Contact forces on a line: energy bounds for ABCD with masses 1 : 3 : 6 : 1

Particles on a continuous line, at zero total momentum, have H = Σpᵢ²/2mᵢ − Σgᵢⱼ δ(xᵢ − xⱼ), with ħ = 1, masses m_A = 1, m_B = 3, m_C = 6 and m_D = 1, and couplings g_AB = 1, g_AC = 3, g_AD = 2, g_BC = 2, g_BD = 1 and g_CD = 3. Bound the bottom E of the spectrum of ABCD, and test its stability.

Bounds given as decimals are rounded outwards (lower ones down, upper ones up), and decimal values of ε down. Percentages come from the printed numbers.

Pairs. If the kinetic energy is shared out as Σaᵢⱼpᵢⱼ², with pᵢⱼ conjugate to xᵢ − xⱼ, each attractive pair contributes at least −g²/4a. With μ the reduced mass, the naive a = 1/(6μ) drops the pairs' overall motion, and Hall and Post's a = (mᵢ + mⱼ)/(2μΣm) does not. Their optimized version also mixes spectators' momenta into each pᵢⱼ (particles are numbered alphabetically). Percentages are gaps to the best upper bound, relative to its size.
The attractive pairs AB, AC, AD, BC, BD and CD get a = (2/9, 7/36, 1/3, 1/12, 2/9, 7/36) and E ≥ −9/8 − 81/7 − 3 − 12 − 9/8 − 81/7 = −1131/28 (106%), or a = (8/33, 49/132, 2/11, 9/44, 8/33, 49/132) and E ≥ −33/32 − 297/49 − 11/2 − 44/9 − 33/32 − 297/49 ≥ −24.58 (25%). With p₁₂ = (p₁ − p₂)/2 − (1/6)p₃ − (5/36)p₄, p₁₃ = (p₁ − p₃)/2 − (5/14)p₂ − (9/28)p₄, p₁₄ = (p₁ − p₄)/2, p₂₃ = (p₂ − p₃)/2 − (1/4)(p₁ + p₄), p₂₄ = (p₂ − p₄)/2 + (5/36)p₁ + (1/6)p₃ and p₃₄ = (p₃ − p₄)/2 + (9/28)p₁ + (5/14)p₂, the shares can be a = (0.15277, 0.40897, 0.32338, 0.19935, 0.15277, 0.40897), rounded down, and E ≥ −22.39 (14%).

Orderings. Cut space into the orderings of the particles, and split each contact's g into shares y and y′ for the two orderings that meet there. In one ordering, give the particles numbers u that step up by y from left to right. Completing the squares |∂ᵢΨ + 2mᵢuᵢΨ|², with Σmu shifted to 0, absorbs those shares and leaves the energy ε = −2[Σmu² − (Σmu)²/Σm], so E ≥ min ε. One choice is y = g/2. Another is Barta's, 2mᵢuᵢ = −∂ᵢ ln ψ for ψ = exp(−Σκᵢⱼ|xᵢ − xⱼ|) with κ = μg, and then ε is ψ's local energy. Mirror images are counted together.
Here κ = 3/4 (AB), 18/7 (AC), 1 (AD), 4 (BC), 3/4 (BD) and 18/7 (CD).
ordering | ε for y = g/2 | 2mu from ψ | its ε
ABCD | −147/11 | −121/28, −4, 4, 121/28 | −22.68
ABDC | −251/11 | −121/28, −4, −23/28, 64/7 | −19.31
ACBD | −147/11 | −121/28, −4, 4, 121/28 | −22.68
ACDB | −291/11 | −121/28, −4, 79/28, 11/2 | −19.70
ADBC | −155/11 | −121/28, −65/28, −5/2, 64/7 | −20.04
ADCB | −251/11 | −121/28, −65/28, 8/7, 11/2 | −17.19
BACD | −291/11 | −11/2, −79/28, 4, 121/28 | −19.70
BADC | −443/11 | −11/2, −79/28, −23/28, 64/7 | −16.33
BCAD | −251/11 | −11/2, −8/7, 65/28, 121/28 | −17.19
BDAC | −443/11 | −11/2, −79/28, −23/28, 64/7 | −16.33
CABD | −251/11 | −64/7, 23/28, 4, 121/28 | −19.31
CBAD | −155/11 | −64/7, 5/2, 65/28, 121/28 | −20.04
Halving is limited by BADC, where u = (0, 1/2, 3/2, 3) and E ≥ −2[113/2 − 20²/11] = −443/11 (106%). Barta's choice is limited by ABCD, and gives E ≥ −22.68 (16%).

Best shares. Maximizing min ε, with y + y′ ≥ g at each contact, is a convex problem, whose solution is rounded here. The last column compares its multipliers with the orderings' probabilities in the best one-term trial state, each rounded so that they add up to 1.
ordering | y | ε | probability
ABCD | 1.277, 1, 1.675 | −19.63 | 0.137 / 0.126
ABDC | 1.351, 0.177, 1.325 | −19.62 | 0.058 / 0.057
ACBD | 1.675, 1, 1.277 | −19.63 | 0.137 / 0.126
ACDB | 1.744, 1.634, −0.277 | −19.62 | 0.089 / 0.092
ADBC | 1, 0.823, 1.097 | −19.63 | 0.072 / 0.071
ADCB | 1, 1.366, 0.903 | −19.63 | 0.107 / 0.113
BACD | −0.277, 1.634, 1.744 | −19.62 | 0.089 / 0.092
BADC | −0.351, 1, 1.256 | −19.63 | 0.037 / 0.041
BCAD | 0.903, 1.366, 1 | −19.63 | 0.107 / 0.113
BDAC | −0.351, 1, 1.256 | −19.63 | 0.037 / 0.041
CABD | 1.325, 0.177, 1.351 | −19.62 | 0.058 / 0.057
CBAD | 1.097, 0.823, 1 | −19.63 | 0.072 / 0.071
So E ≥ −19.63, and with six decimals in y, E ≥ −19.624 (0.19%, 0.1 s).

Upper bounds. The state exp(−Σ c × gap between neighbours) is continuous if each rate c depends only on the two groups that the gap separates, and an ordering then has weight Π1/c, as does its mirror image.
Barta's ψ has c = 121/28 (A|BCD), 11/2 (B|ACD), 64/7 (C|ABD), 121/28 (D|ABC), 233/28 (AB|CD), 233/28 (AC|BD) and 93/14 (AD|BC), and the weighted mean of its unrounded ε gives E ≤ −19.52. Rates (4.2, 5.8, 9.3, 4.2, 8.4, 8.4, 6.8) give −19.563, and a sum of six such terms gives −19.587 (7.9 s).

Result. The same method bounds the fragments, whose energies are the break-up thresholds. For the whole cluster, −19.624 ≤ E ≤ −19.587. The thresholds obey E(ACD) ≥ −11.096, E(ABC) ≥ −9.831, E(BCD) ≥ −9.831 and E(BC) + E(AD) ≥ −5.000, and the rest are no lower than the last, so ABCD is stable by at least 8.4.